Temple and Lehmann bounds for the Gaussian-screened Coulomb potential in the p wave

In the continuum in three dimensions, H = −½∇² + V(r) in atomic units, with V(r) = −e^(−0.02r²)/r. Bound the lowest level E with ℓ = 1, using N-term polynomials in r times r² e^(−0.6r) or in r² times r² e^(−0.06r²) as reduced radial functions. Errors are relative to the binding energy.

Bounds are rounded outwards (lower ones down, upper ones up). Errors and the gap come from the printed numbers.

Temple's bound, E ≥ ⟨H⟩ − σ²/(ρ − ⟨H⟩) with σ² = ⟨H²⟩ − ⟨H⟩², follows from (H − E)(H − ρ) ≥ 0. It needs a ρ above ⟨H⟩ and no higher than the rest of this sector's spectrum. Bargmann's limit on the number of levels, ∫ r max(−V, 0) dr/1.5 ≈ 4.178, doesn't exclude a second one, but a validated node count does, so ρ = 0. For reference, node counting gives −0.0558389361 < E < −0.0558389360. The tables give the N-term Ritz upper bound, that state's variance and Temple bound, and Lehmann's lower bound. Brackets give errors from the middle of the node count's interval.

For u = r² e^(−0.6r), Hu/u = 1.2/r − 0.18 − e^(−0.02r²)/r. ⟨1/r⟩ = 0.3 and ⟨e^(−0.02r²)/r⟩ ≈ 0.2350523, so ⟨H⟩ ≈ −0.0550523. The square is 1.44/r² − 0.432/r + 0.0324 − 2.4e^(−0.02r²)/r² + 0.36e^(−0.02r²)/r + e^(−0.04r²)/r², so ⟨H²⟩ ≈ 0.172800000 − 0.129600000 + 0.032400000 − 0.248006288 + 0.084618824 + 0.091219980 ≈ 0.003432516 and σ² ≈ 0.00040176. Temple subtracts 0.00040176/0.055052 ≈ 0.007298.
With u normalized and ru added, the matrices of 1, H and H² are S ≈ [[1, 4.16667], [4.16667, 20.8333]], H ≈ [[−0.0550523, −0.248628], [−0.248628, −0.796394]] and G ≈ [[0.00343252, 0.00895297], [0.00895297, 0.123621]]. From the unrounded entries, Ritz's equation is λ² − 0.03703167λ − 0.005176080 ≈ 0. Lehmann's bound, the best Temple bound in the span, is the root below ρ of det(G − ρH − λ(H − ρS)), here λ² − 0.2830632λ − 0.01915017 ≈ 0.
N | Ritz | its σ² | its Temple bound | Lehmann
1 | −0.05505 (1.4%) | 0.000402 | −0.0624 (12%) | −0.0624 (12%)
2 | −0.055773 (0.12%) | 0.0000579 | −0.05682 (1.8%) | −0.05642 (1.0%)
3 | −0.055776 (0.11%) | 0.0000449 | −0.05659 (1.3%) | −0.05604 (0.36%)
4 | −0.05583881 (0.00023%) | 2.91×10⁻⁷ | −0.0558441 (0.0092%) | −0.0558427 (0.0067%)
6 | −0.05583881 (0.00023%) | 2.734×10⁻⁷ | −0.0558438 (0.0087%) | −0.05583985 (0.0016%)
8 | −0.05583893509 (1.7×10⁻⁶%) | 5.19×10⁻¹⁰ | −0.0558389444 (0.000015%) | −0.0558389414 (9.6×10⁻⁶%)
At N = 8 (1 s), the Ritz state's innermost 1% of probability carries 19% of σ², and its outermost 1% carries 22%.

For u = r² e^(−0.06r²), Hu/u = 0.3 − 0.0072r² − e^(−0.02r²)/r. ⟨r²⟩ = 125/6 ≈ 20.83333 and ⟨e^(−0.02r²)/r⟩ = 48√3/(245√π) ≈ 0.1914524, so ⟨H⟩ ≈ −0.0414524. The square is 0.09 − 0.00432r² + 0.00005184r⁴ − 0.6e^(−0.02r²)/r + 0.0144r e^(−0.02r²) + e^(−0.04r²)/r², so ⟨H²⟩ ≈ 0.0900000 − 0.0900000 + 0.0315000 − 0.1148714 + 0.0393845 + 0.0519615 ≈ 0.0079746 and σ² ≈ 0.006256. Temple subtracts 0.006256/0.04145 ≈ 0.1509.
Adding r²u gives S ≈ [[1, 20.8333], [20.8333, 607.639]], H ≈ [[−0.0414524, −0.860034], [−0.860034, 1.28795]] and G ≈ [[0.00797457, 0.122176], [0.122176, 6.16897]]. From the unrounded entries, Ritz's equation is λ² − 0.0687434λ − 0.00456796 ≈ 0. Lehmann's is λ² − 0.0445076λ − 0.0432104 ≈ 0.
N | Ritz | its σ² | its Temple bound | Lehmann
1 | −0.0414 (26%) | 0.00626 | −0.193 (246%) | −0.193 (246%)
2 | −0.0414 (26%) | 0.00627 | −0.193 (246%) | −0.187 (235%)
3 | −0.0513 (8.1%) | 0.004186 | −0.1329 (138%) | −0.1139 (104%)
4 | −0.0515 (7.8%) | 0.004166 | −0.1324 (137%) | −0.1139 (104%)
6 | −0.0539 (3.5%) | 0.003169 | −0.1127 (102%) | −0.0959 (72%)
8 | −0.0547 (2.0%) | 0.002535 | −0.1011 (81%) | −0.0873 (56%)
At N = 8 (60 ms), the Ritz state's innermost 1% of probability carries 71% of σ², and its outermost 1% carries 2%.

With ρ = 0, the tables give at best −0.0558389414 ≤ E ≤ −0.05583893509, a gap of 0.000011%.